Weighted Anderson clusters for a spin-(½, ½, ½, 5/2) Heisenberg strip with four sites and one square per cell

Each cell n ∈ ℤ has spins aₙ, bₙ, cₙ and dₙ of lengths ½, ½, ½ and 5/2 (ħ = 1), and

H = Σₙ [aₙ·bₙ + cₙ·dₙ + aₙ·cₙ + bₙ·dₙ + 0.75 cₙ·aₙ₊₁].

Bound the ground-state energy per cell, e, by sharing each coupling among its copies in a finite cluster, equally and then optimally.

Gaps and percentage ranges come from the printed, rounded bounds, and the ranges are rounded outwards (lower ends down, upper ends up).

If the translates of K add up to H, then e is at least K's lowest level. All bounds are verified and rounded outwards. On the consecutive sites a₁, b₁, c₁, d₁, a₂ (written a₁…a₂), equal shares give

K = a₁·b₁ + c₁·d₁ + a₁·c₁ + b₁·d₁ + (3/4) c₁·a₂.

The sectors of K begin at −2.8125 for total spin ½ (1 multiplet), −3.8125 for 3/2 (4), −4.167 for 5/2 (6), −1.002 for 7/2 (4) and 3.1875 for 9/2 (1). So e ≥ −4.167.

On c₁…a₃, equal shares give

K = a₂·b₂ + (1/2) (c₁·d₁ + c₂·d₂) + a₂·c₂ + b₂·d₂ + (3/8) (c₁·a₂ + c₂·a₃).

The lowest sectors of K begin at −4.100 for total spin 3/2 (30 multiplets), −4.131 for 5/2 (32), −4.170 for 7/2 (31) and −4.215 for 9/2 (26). So e ≥ −4.215.

The lowest multiplet has ⟨c₁·d₁⟩ = −1.73 and ⟨c₂·d₂⟩ = −1.53; ⟨c₁·a₂⟩ = −0.219 and ⟨c₂·a₃⟩ = −0.259. To first order, moving part of a positive coupling to a copy with a higher mean raises the level, though the joint optimum need not follow this for every copy. Optimizing and rounding gives

K = a₂·b₂ + 0.03 c₁·d₁ + 0.97 c₂·d₂ + a₂·c₂ + b₂·d₂ + 0.09 c₁·a₂ + 0.66 c₂·a₃.

The lowest sectors of K begin at −4.136 for total spin 3/2, −4.145 for 5/2, −4.155 for 7/2 and −4.16504 for 9/2. So e ≥ −4.166.

Matrix-product states of bond dimension χ give e ≤ −3.927 (χ = 2), −4.1463 (χ = 4) and −4.1465 (χ = 8 to 48). For 10 of the 18 clusters tried, picked by their results, the table has the lower bound with equal shares, that level's total spin, and the bound with optimized shares. A gap is the distance to −4.1465 as a fraction of |e| ≈ 4.1465.

cluster | spins | states | equal shares | total spin | gap | optimized | gap | time
a₁…a₂ | 5 | 96 | −4.167 | 5/2 | 0.49% | −4.167 | 0.49% | 0.01 s
a₁…b₂ | 6 | 192 | −4.296 | 2 | 3.6% | −4.167 | 0.49% | 0.02 s
b₁…c₂ | 6 | 192 | −4.599 | 1 | 11% | −4.599 | 11% | 0.01 s
c₁…d₂ | 6 | 576 | −4.232 | 4 | 2.1% | −4.226 | 1.9% | 0.03 s
d₁…a₃ | 6 | 576 | −4.167 | degenerate | 0.49% | −4.167 | 0.49% | 0.01 s
c₁…a₃ | 7 | 1152 | −4.215 | 9/2 | 1.7% | −4.166 | 0.47% | 0.07 s
a₁…d₂ | 8 | 2304 | −4.181 | 4 | 0.83% | −4.1545 | 0.19% | 0.1 s
a₁…a₃ | 9 | 4608 | −4.157 | 9/2 | 0.25% | −4.1525 | 0.14% | 0.3 s
a₁…b₃ | 10 | 9216 | −4.251 | 4 | 2.5% | −4.1524 | 0.14% | 0.5 s
a₁…c₃ | 11 | 18432 | −4.255 | 7/2 | 2.6% | −4.1524 | 0.14% | 3 s

So −4.1524 ≤ e ≤ −4.1465. The lower bound comes from the row a₁…b₃, by a separate certificate that is not printed. The cluster b₁…c₂, which cuts a₁·b₁, a₁·c₁ on the left and c₂·d₂, b₂·d₂, c₂·a₃ on the right, leaves an optimized gap of 0.4525, which is 22 times the 0.0205 of d₁…a₃, which cuts c₁·d₁, b₁·d₁, c₁·a₂ on the left and a₃·b₃, a₃·c₃ on the right.

On a₁…c₃, the rounded shares below, listed from left to right, prove e ≥ −4.1525. This cluster's −4.1524 in the table above uses the shares before rounding. At the optimum, some state of the lowest level gives all copies of a term one mean. The means are uncertified.

term | copies' means at equal shares | new shares | common mean at the optimum | trial state
aₙ·bₙ | −0.28, −0.27, −0.49 | 0.18, 0.82, 0 | −0.320 | −0.319
cₙ·dₙ | −1.67, −1.69 | 0.82, 0.18 | −1.646 | −1.652
aₙ·cₙ | −0.28, −0.27, −0.49 | 0.77, 0.23, 0 | −0.319 | −0.316
bₙ·dₙ | −1.71, −1.71 | 0.21, 0.79 | −1.676 | −1.677
cₙ·aₙ₊₁ | −0.26, −0.19 | 0.65, 0.1 | −0.256 | −0.243

The classical energy is −3.1875, so fluctuations deepen it by 30.0 to 30.3%. Linear spin-wave theory gives −4.1321, above [−4.1524, −4.1465].

With coupling J on cₙ·aₙ₊₁, the cluster c₁…a₃ has these rounded best shares. The upper bounds use χ ≤ 16.

J | equal-share bound | shares of cₙ·dₙ | cₙ·aₙ₊₁ | e ≥ | e ≤
0.375 | −4.134 | 0, 1 | 0, 0.375 | −4.0729 | −4.0643
1.125 | −4.313 | 0.1, 0.9 | 0.2, 0.925 | −4.276 | −4.246
1.5 | −4.430 | 0.1, 0.9 | 0.4, 1.1 | −4.400 | −4.364
2.25 | −4.712 | 0.25, 0.75 | 0.75, 1.5 | −4.696 | −4.652